Second-order bounds on the occupation of 6a″ in trans-HGeOH

HGeOH is a chain H–Ge–O–H′ with dihedral angle τ (0° is cis), with z pointing from Ge to O and H in the yz plane on the +y side. It has Ge–H = 1.61 Å, Ge–O = 1.80 Å, O–H′ = 0.97 Å, ∠HGeO = 93°, ∠H′OGe = 111° and τ = 180°. Ĥ is the Coulomb Hamiltonian of 8 electrons (34 more are frozen) in 8 orbitals: 14a′² 15a′² 5a″² 16a′² of Hartree–Fock (RHF) in cc-pVDZ, and the 4 virtual combinations closest to the STO-3G space. Its rounded integrals define a finite-basis problem, not the continuum one. Energies are in Eh, with totals counted from E(RHF) = −2151.354 Eh. The Fock levels are 14a′ −0.588 (64% on O), 15a′ −0.501 (41% on O), 5a″ −0.494 (92% on O), 16a′ −0.337 (70% on Ge), 6a″ 0.119 (92% on Ge), 17a′ 0.329 (72% on Ge), 18a′ 0.424 (53% on Ge) and 19a′ 0.597 (54% on H′). Percentages are uncertified weights of orbitals on atoms and, below, of vectors in excitations i → a of the RHF determinant (only the largest are listed).

ψ is the lowest of 924 ¹A′ states (in Cs), and A is the occupation of 6a″, the number of electrons in that orbital. Operators are projected on these states. Enclose ⟨A⟩ in ψ with a width quadratic in the error of the trial states φ: configuration interaction truncated by excitation rank. A sharp floor under the second level may be used. Bounds are rounded outwards. Widths are taken from the printed bounds; other table entries, intermediate steps and diagnostics use unrounded values.

As exceptions, shares of the width and ratios quoted in the text come from the printed numbers. The bound s on the sine of φ's angle to ψ is rounded up.

The one-electron matrix of A has the rounded eigenvalues 0 (×7), 1. Filling the unrounded ones from either end with 4 pairs gives A₋ = 0 ≤ A ≤ A₊ = 2. The second ¹A′ level (78% 5a″ → 6a″), rounded down, is β = 0.255. A verified Cholesky factorization of Ĥ − β plus a rank-one term proves that only ψ lies below it (this step needs the whole matrix, and is not timed below). Let E and a be the means in φ, r = (Ĥ − E)φ, σ = ‖r‖ and f = (A − a)φ. By Temple and Eckart, the sine of φ's angle to ψ is at most s = σ/√(σ² + (β − E)²).

For x ⊥ φ, subtracting [Ĥ, |x⟩⟨φ| − |φ⟩⟨x|] from A leaves ⟨A⟩ unchanged since ψ is an eigenstate (the hypervirial theorem). In φ, the mean becomes a′ = a − 2⟨r, x⟩ and the spread ρ = ‖f − Kx‖, where K is Ĥ − E projected off φ. Splitting ψ along and across φ then puts ⟨A⟩ between a′ ∓ 2sρ + s²(A∓ − a′ ∓ 2σ‖x‖), and solving Kx ≈ f removes the term linear in s.

CISDTQ5 has E = −0.0417 and σ = 0.003527, so s = 0.003527/√(0.003527² + 0.2967²) ≈ 0.0119. It has a = 0.036895, ‖f‖ = 0.2429 and ⟨r, f⟩ = 0. On f, K has mean 0.65060 and root mean square 0.72810, so the best multiple is x = (0.65060/0.72810²) f = 1.23 f, with ρ = 0.2429×√(1 − (0.65060/0.72810)²) ≈ 0.109. With x minimizing ρ among m vectors f, Kf, …:
m | ms | ρ | ‖x‖ | a′ | 2sρ | lower | upper
0 | – | 0.243 | 0 | 0.036895 | 0.00578 | 0.031 | 0.043
1 | 3 | 0.109 | 0.298 | 0.036895 | 0.00259 | 0.0342 | 0.0398
2 | 8 | 0.0610 | 0.403 | 0.036921 | 0.00145 | 0.0354 | 0.0387
4 | 12 | 0.0237 | 0.474 | 0.036904 | 0.000564 | 0.0363 | 0.0378
8 | 16 | 0.00469 | 0.497 | 0.036905 | 0.000112 | 0.03678 | 0.03730
16 | 23 | 6.02×10⁻⁵ | 0.499 | 0.036905 | 1.43×10⁻⁶ | 0.03689 | 0.03719

At m = 16 the bounds are 0.036905 − 1.43×10⁻⁶ − 0.000141×(0.037 + 0.0035) and 0.036905 + 1.43×10⁻⁶ + 0.000141×(1.963 + 0.0035). The two terms in ρ are then 0.95% of the width, against 96% at m = 0. The last x is 41% 16a′² → 6a″², 27% 5a″ → 6a″ and 7.1% 14a′ 16a′ → 6a″², and its largest contributions to a′ − a are 1.6×10⁻⁶ (14a′² 15a′² 16a′² → 6a″² 17a′² 18a′²), 1.3×10⁻⁶ (14a′² 15a′² 16a′² → 6a″² 17a′² 19a′²) and 9.5×10⁻⁷ (14a′² 15a′² 16a′² → 6a″² 18a′² 19a′²).

Diagonalization gives 0.0369069, from which these errors are counted. Each row uses the first m within 15% of its best width, and the last column divides its width by 0.0369, the distance from RHF's 0 to the uncertified true 0.0369 (A₋ or A₊ marks a bound no better than that):
φ | dimension | σ | s | error of a | of the last a′ | width at m = 0 | m used | lower | upper | relative width
RHF | 1 | 0.214 | 0.644 | −0.037 | −0.037 | 0.83 | 0 | A₋ | 0.83 | 22
CISD | 87 | 0.0638 | 0.212 | −0.0054 | −0.0015 | 0.22 | 8 | 0.028 | 0.129 | 2.7
CISDT | 299 | 0.0435 | 0.146 | −0.0023 | −0.00052 | 0.15 | 8 | 0.033 | 0.081 | 1.3
CISDTQ | 625 | 0.0100 | 0.0338 | −9.9×10⁻⁵ | −1.6×10⁻⁵ | 0.036 | 16 | 0.0368 | 0.0392 | 0.065
CISDTQ5 | 837 | 0.00353 | 0.0119 | −1.1×10⁻⁵ | −1.5×10⁻⁶ | 0.012 | 16 | 0.03689 | 0.03719 | 0.0081
CISDTQ56 | 913 | 0.000626 | 0.00211 | −3.0×10⁻⁷ | −3.8×10⁻⁸ | 0.0022 | 16 | 0.0369064 | 0.0369159 | 0.00026

For RHF the commutator gains less than 15%. From CISD to CISDTQ56, s falls 100-fold, the plain width 100-fold and the corrected one 11000-fold. The largest changes of occupation from RHF are 15a′ −0.024, 16a′ −0.036, 6a″ +0.037, 17a′ +0.026 and 18a′ +0.019 (uncertified).

Changing Ge–O from 1.80 Å, with new orbitals, CISDTQ56 gives:
Ge–O | RHF | range | s | m | ρ | a′ | lower | upper
1.60 Å | 0 | [0, 2] | 0.00100 | 16 | 3.0×10⁻⁵ | 0.0334041 | 0.0334040 | 0.0334062
2.10 Å | 0 | [0, 2] | 0.0065 | 16 | 0.00030 | 0.040020 | 0.040014 | 0.040107
2.40 Å | 0 | [0, 2] | 0.013 | 16 | 0.00088 | 0.04098 | 0.04095 | 0.04129
2.90 Å | 0 | [0, 2] | 0.018 | 32 | 1.3×10⁻⁵ | 0.03091 | 0.03089 | 0.03151

So ⟨A⟩ is higher at 2.40 Å than at any other value shown.